The order of the low levels of LiH₃⁴⁺ (triangle with a tail, R = 1.5 bohr)

Two electrons move in the continuum around fixed nuclei: H(1), H(2) and H(3) form an equilateral triangle of side R, and Li is a distance R beyond H(3), on the line from the triangle's centre, where R = 1.5. In atomic units Ĥ = h₁ + h₂ + 1/r₁₂, with h = −∇²/2 − 1/r_H(1) − 1/r_H(2) − 1/r_H(3) − 3/r_Li. Energies omit the nuclear repulsion, 3·1/1.5 + 3/1.5 + 2·3/2.8978 ≈ 6.071. The point group is C2v, with H(1) at (0, 0.75, −1.62), H(2) at (0, −0.75, −1.62), H(3) at (0, 0, −0.32) and Li at (0, 0, 1.18). Levels are numbered 1¹A₁, 2¹A₁, … in each sector. How much of their order can be proved?

Bounds are rounded outwards (lower ones down, upper ones up). Gaps come from the printed numbers.

The states of h below −0.88 are counted by the eigenvalues above 1 of its Birman–Schwinger kernel. Expanding that in 2024 Sturmians, with a bound on the rest, shows that eigenvalue number 28 is at most 0.992, so there are only 27: 12×a₁ + 6×b₂ + 6×b₁ + 3×a₂. Gaussian orbitals |i⟩ approximate those, and 3×a₁ + 2×b₂ + b₁ more allow for correlation. Bounds on their residuals prove h ≥ Σ eᵢ|i⟩⟨i| − 0.88(1 − P), where P projects on all 33. These are the main ones used below, with their radius about the centre of charge, their mean inverse distance from each kind of centre (which shows where they sit) and their e:

orbital | √⟨r²⟩ | ⟨1/r_H(1)⟩ | ⟨1/r_H(3)⟩ | ⟨1/r_Li⟩ | e
1a₁ | 1.28 | 0.35 | 0.69 | 2.98 | −5.878
2a₁ | 1.27 | 0.76 | 1.34 | 0.66 | −3.473
3a₁ | 1.84 | 0.87 | 0.82 | 0.62 | −2.535
1b₂ | 1.75 | 0.52 | 0.67 | 0.68 | −2.466
1b₁ | 1.7 | 0.40 | 0.65 | 0.76 | −2.404
4a₁ | 2.4 | 0.30 | 0.45 | 0.80 | −2.071
2b₂ | 2.1 | 0.72 | 0.56 | 0.55 | −2.038
2b₁ | 2.2 | 0.51 | 0.55 | 0.51 | −1.804
5a₁ | 2.6 | 0.43 | 0.64 | 0.50 | −1.690

Without repulsion a configuration has its bare energy, the sum of its e. A state with an electron outside P is only known to lie above −5.878 − 0.88 = −6.758, a ceiling on every bound from these orbitals. Bazley's projection restores part of the repulsion: by Cauchy–Schwarz, 1/r₁₂ is at least the operator that is (Q r₁₂ Q)⁻¹ on a set Q of configurations and 0 elsewhere, so that replacement lowers every level. Here Q holds all 1089 products, and the true Ĥ in the same space gives upper bounds (42 s). Each gap is relative to the level's distance below the one-electron ion at −5.873.

level | leading configuration (uncertified) | its bare energy | lower | upper | gap
1¹A₁ | (1a₁)² 95% | −5.878 − 5.878 = −11.756 | −10.208 | −10.040 | 4.0%
1³A₁ | 1a₁ 2a₁ 96% | −5.878 − 3.473 = −9.351 | −8.816 | −8.799 | 0.58%
2¹A₁ | 1a₁ 2a₁ 90% | −5.878 − 3.473 = −9.351 | −8.767 | −8.731 | 1.3%
2³A₁ | 1a₁ 3a₁ 93% | −5.878 − 2.535 = −8.413 | −7.910 | −7.884 | 1.3%
3¹A₁ | 1a₁ 3a₁ 86% | −5.878 − 2.535 = −8.413 | −7.847 | −7.786 | 3.2%
1³B₂ | 1a₁ 1b₂ 84% | −5.878 − 2.466 = −8.344 | −7.815 | −7.800 | 0.78%
1¹B₂ | 1a₁ 1b₂ 78% | −5.878 − 2.466 = −8.344 | −7.800 | −7.781 | 1.0%
1³B₁ | 1a₁ 1b₁ 90% | −5.878 − 2.404 = −8.282 | −7.671 | −7.652 | 1.1%
1¹B₁ | 1a₁ 1b₁ 83% | −5.878 − 2.404 = −8.282 | −7.639 | −7.611 | 1.6%
2³B₂ | 1a₁ 2b₂ 80% | −5.878 − 2.038 = −7.916 | −7.397 | −7.370 | 1.8%
3³A₁ | 1a₁ 4a₁ 89% | −5.878 − 2.071 = −7.949 | −7.382 | −7.362 | 1.3%
2¹B₂ | 1a₁ 2b₂ 71% | −5.878 − 2.038 = −7.916 | −7.356 | −7.311 | 3.1%
4¹A₁ | 1a₁ 4a₁ 74% | −5.878 − 2.071 = −7.949 | −7.335 | −7.297 | 2.7%
2³B₁ | 1a₁ 2b₁ 85% | −5.878 − 1.804 = −7.682 | −7.224 | −7.197 | 2.0%
2¹B₁ | 1a₁ 2b₁ 77% | −5.878 − 1.804 = −7.682 | −7.198 | −7.156 | 3.3%
4³A₁ | 1a₁ 5a₁ 81% | −5.878 − 1.690 = −7.568 | −7.133 | −7.113 | 1.6%
5¹A₁ | 1a₁ 5a₁ 68% | −5.878 − 1.690 = −7.568 | −7.113 | −7.080 | 2.7%

The same calculation puts every other level at −6.993 or above, so exactly 9·1 + 8·3 = 33 states lie lower, counting each level's spin and spatial degeneracy. The proved order is 1¹A₁ < 1³A₁ < 2¹A₁ < 2³A₁ < {3¹A₁, 1³B₂, 1¹B₂} < 1³B₁ < 1¹B₁ < {2³B₂, 3³A₁} < {2¹B₂, 4¹A₁} < {2³B₁, 2¹B₁} < {4³A₁, 5¹A₁}, with chains of overlapping enclosures in braces. Repulsion puts 2³B₂ below 4¹A₁, although 1a₁ 2b₂ starts 0.033 above 1a₁ 4a₁.

Separate Temple–Lehmann bounds with correlated Gaussians narrow 1¹A₁ to [−10.0538761, −10.0538655], 1³A₁ to [−8.8004135, −8.8003261], 2¹A₁ to [−8.73522, −8.73499] and 1³B₂ to [−7.802011, −7.801625]. That also proves that 1³B₂ lies below 1¹B₂.

Where one configuration makes up at least half of both a triplet and a singlet of the same symmetry, the best of these enclosures test Hund's rule. The means are those of the pure configuration in each spin:

configuration | levels | ⟨r₁₂⟩ | ⟨1/r₁₂⟩ | singlet − triplet | lower level
1a₁ 2a₁ | 1³A₁, 2¹A₁ | 2.00, 1.94 | 0.579, 0.674 | [0.0651061, 0.0654235] | triplet
1a₁ 3a₁ | 2³A₁, 3¹A₁ | 2.47, 2.41 | 0.526, 0.624 | [0.037, 0.124] | triplet
1a₁ 1b₂ | 1³B₂, 1¹B₂ | 1.94, 1.87 | 0.627, 0.708 | [0.001625, 0.021011] | triplet
1a₁ 1b₁ | 1³B₁, 1¹B₁ | 1.74, 1.64 | 0.692, 0.797 | [0.013, 0.060] | triplet
1a₁ 2b₂ | 2³B₂, 2¹B₂ | 2.48, 2.44 | 0.512, 0.572 | [0.014, 0.086] | triplet
1a₁ 4a₁ | 3³A₁, 4¹A₁ | 1.88, 1.83 | 0.630, 0.762 | [0.027, 0.085] | triplet
1a₁ 2b₁ | 2³B₁, 2¹B₁ | 2.57, 2.54 | 0.484, 0.526 | [−0.001, 0.068] | undecided
1a₁ 5a₁ | 4³A₁, 5¹A₁ | 2.63, 2.61 | 0.478, 0.507 | [0.000, 0.053] | undecided